Freezing one spin at a time: a lower bound for a 12-site piece of the triangular lattice in the attractive Hubbard model

The sites, with one orbital each, lie on a triangular grid:

   1   2           3
 4   5   6   7   8   9
          10  11
        12

The 18 nearest-neighbour bonds are 1–2, 4–5–6–7–8–9, 10–11, 1–4, 1–5, 2–5, 2–6, 3–8, 3–9, 6–10, 7–10, 7–11, 8–11 and 10–12. The Hamiltonian is H = −t Σ hᵢⱼ + U Σ nᵢ↑nᵢ↓, where hᵢⱼ = Σσ (c†ᵢσ cⱼσ + h.c.) hops along a bond. Here t = 1 and U = −2, so energies are in units of t.

We bound E₀, the lowest energy of this finite lattice model with 14 electrons, from below using only 12×12 matrices.

Bounds are rounded outwards (lower ones down, upper ones up), unless marked “about”. Gaps and percentages come from the printed numbers.

The one-electron levels are −3.374, −2.724, −1.800, −0.541, −0.433, 0.336, 1 (three times), 1.552, 1.897 and 2.087, so 14 free electrons leave an open shell, with two in the three orbitals at 1. Minimizing the one-body part and the interaction separately gives about −29.07. From above, the best determinant found gives −24.316 and a Lanczos vector of spin 0 over 627,264 determinants gives E₀ ≤ −24.815, a correlation energy of 0.499.

Every multiplet has a state with seven electrons of each spin. Write H = H↑ + H↓, where H↑ has the up spins' one-body terms and half of the interaction. The down electrons don't move in H↑ (a Falicov–Kimball model), so its minimum is found by freezing them on seven sites, lowering those by 1, and filling the lowest seven levels. H↓ has the same minimum. There are 792 patterns, in 582 symmetry classes, and all were bounded in interval arithmetic in 0.03 s. These are the lowest eight and the highest two. A bond is cut if just one of its ends holds a frozen electron.

frozen on | equivalent patterns | bonds cut | moving electrons there | energy ≥
{2, 3, 4, 6, 9, 11, 12} | 1 | 13 | 5.53 | −12.7892
{1, 3, 4, 6, 9, 11, 12} | 1 | 13 | 5.47 | −12.6672
{2, 3, 4, 6, 8, 9, 12} | 1 | 10 | 5.40 | −12.6671
{1, 2, 3, 4, 6, 9, 12} | 1 | 9 | 5.33 | −12.6665
{2, 3, 4, 6, 7, 9, 12} | 1 | 12 | 5.38 | −12.6428
{2, 3, 4, 6, 8, 11, 12} | 2 | 13 | 5.46 | −12.6325
{2, 3, 4, 6, 9, 10, 12} | 1 | 10 | 5.29 | −12.6298
{2, 3, 4, 7, 9, 11, 12} | 1 | 13 | 5.41 | −12.6105
{3, 5, 6, 7, 8, 10, 11} | 2 | 7 | 4.67 | −11.8264
{1, 3, 5, 7, 8, 9, 11} | 1 | 8 | not unique | −11.7084

With {2, 3, 4, 6, 9, 11, 12} frozen, the filled levels are −3.865, −3.209, −2.470, −1.455, −1.276, −0.514 and 0, and the next is 0.620. No pattern cuts more than its 13 bonds. Before rounding, the filled levels add up to the table's first energy, so E₀ ≥ 2×(−12.7892) = −25.5784. That closes 82% of the distance from −29.07 to the upper bound and leaves 153% of the correlation energy.

Nothing yet makes the frozen and the moving electrons share one density, as the two spins do at Sᶻ = 0 in any multiplet. Adding Σ wᵢ(nᵢ↑ − nᵢ↓) to H↑ and subtracting it from H↓ leaves H unchanged, and keeps the halves mirror images. A moving electron now pays wᵢ and a frozen one −wᵢ. The table gives mean densities per spin and site for the pattern above, each rounded on its own, and tuned values of w, with w₁ = 0.

equivalent sites | frozen | moving | trial state | w
1 | 0 | 0.31 | 0.43 | 0
2 | 1 | 0.72 | 0.64 | −0.11
3, 9 | 1 | 0.93 | 0.85 | 0
4 | 1 | 0.75 | 0.74 | −0.19
5 | 0 | 0.25 | 0.29 | 0.15
6 | 1 | 0.70 | 0.64 | −0.05
7 | 0 | 0.30 | 0.36 | 0.13
8 | 0 | 0.29 | 0.41 | 0.11
10 | 0 | 0.32 | 0.40 | 0.04
11 | 1 | 0.66 | 0.56 | −0.05
12 | 1 | 0.85 | 0.82 | −0.28

lowest patterns now | bonds cut | filled levels' sum ≥ | Σw over the pattern | energy ≥
{2, 3, 4, 6, 9, 11, 12} | 13 | −13.2069 | −0.68 | −12.5269
{1, 3, 4, 6, 7, 9, 12} | 12 | −12.9166 | −0.39 | −12.5266
{1, 3, 4, 6, 8, 10, 12} | 12 | −12.8942 | −0.37 | −12.5242
{2, 3, 6, 7, 8, 9, 10} | 7 | −12.4034 | 0.12 | −12.5234
{2, 3, 7, 8, 10, 11, 12} | 7 | −12.6829 | −0.16 | −12.5229
{2, 3, 5, 6, 7, 9, 12} | 10 | −12.6829 | −0.16 | −12.5229

So E₀ ≥ 2×(−12.5269) = −25.0538, and the gap shrinks by 69%, to 48% of the correlation energy. For other U and electron numbers N the same steps give:

U | N | a lowest pattern at w = 0 | bonds cut | E₀ ≥ | with tuned w | E₀ ≤ (determinant)
−4 | 14 | {2, 3, 4, 6, 9, 11, 12} | 13 | −37.063 | −36.331 | −34.651
0.5 | 14 | {1, 5, 6, 7, 8, 10, 11} | 8 | −13.513 | −13.307 | −13.084
2 | 14 | {1, 2, 5, 7, 8, 10, 11} | 9 | −9.226 | −8.488 | −7.288
4 | 14 | {1, 2, 5, 7, 8, 10, 11} | 9 | −4.152 | −3.098 | −0.574
8 | 14 | {2, 5, 6, 7, 8, 10, 11} | 6 | 4.787 | 6.000 | 9.242
16 | 14 | {1, 2, 5, 6, 7, 10, 11} | 5 | 21.416 | 22.571 | 25.734
−2 | 8 | {2, 4, 8, 10} | 13 | −20.761 | −20.692 | −19.857
−2 | 10 | {1, 3, 6, 11, 12} | 13 | −23.292 | −23.046 | −22.243
−2 | 12 | {2, 3, 4, 6, 11, 12} | 13 | −24.910 | −24.340 | −23.648
−2 | 16 | {2, 3, 4, 6, 8, 9, 11, 12} | 11 | −25.793 | −25.564 | −24.718
−2 | 18 | {1, 2, 3, 4, 7, 9, 10, 11, 12} | 10 | −25.998 | −25.744 | −25.106
−2 | 20 | {1, 2, 3, 4, 5, 7, 9, 10, 11, 12} | 8 | −25.892 | −25.580 | −25.183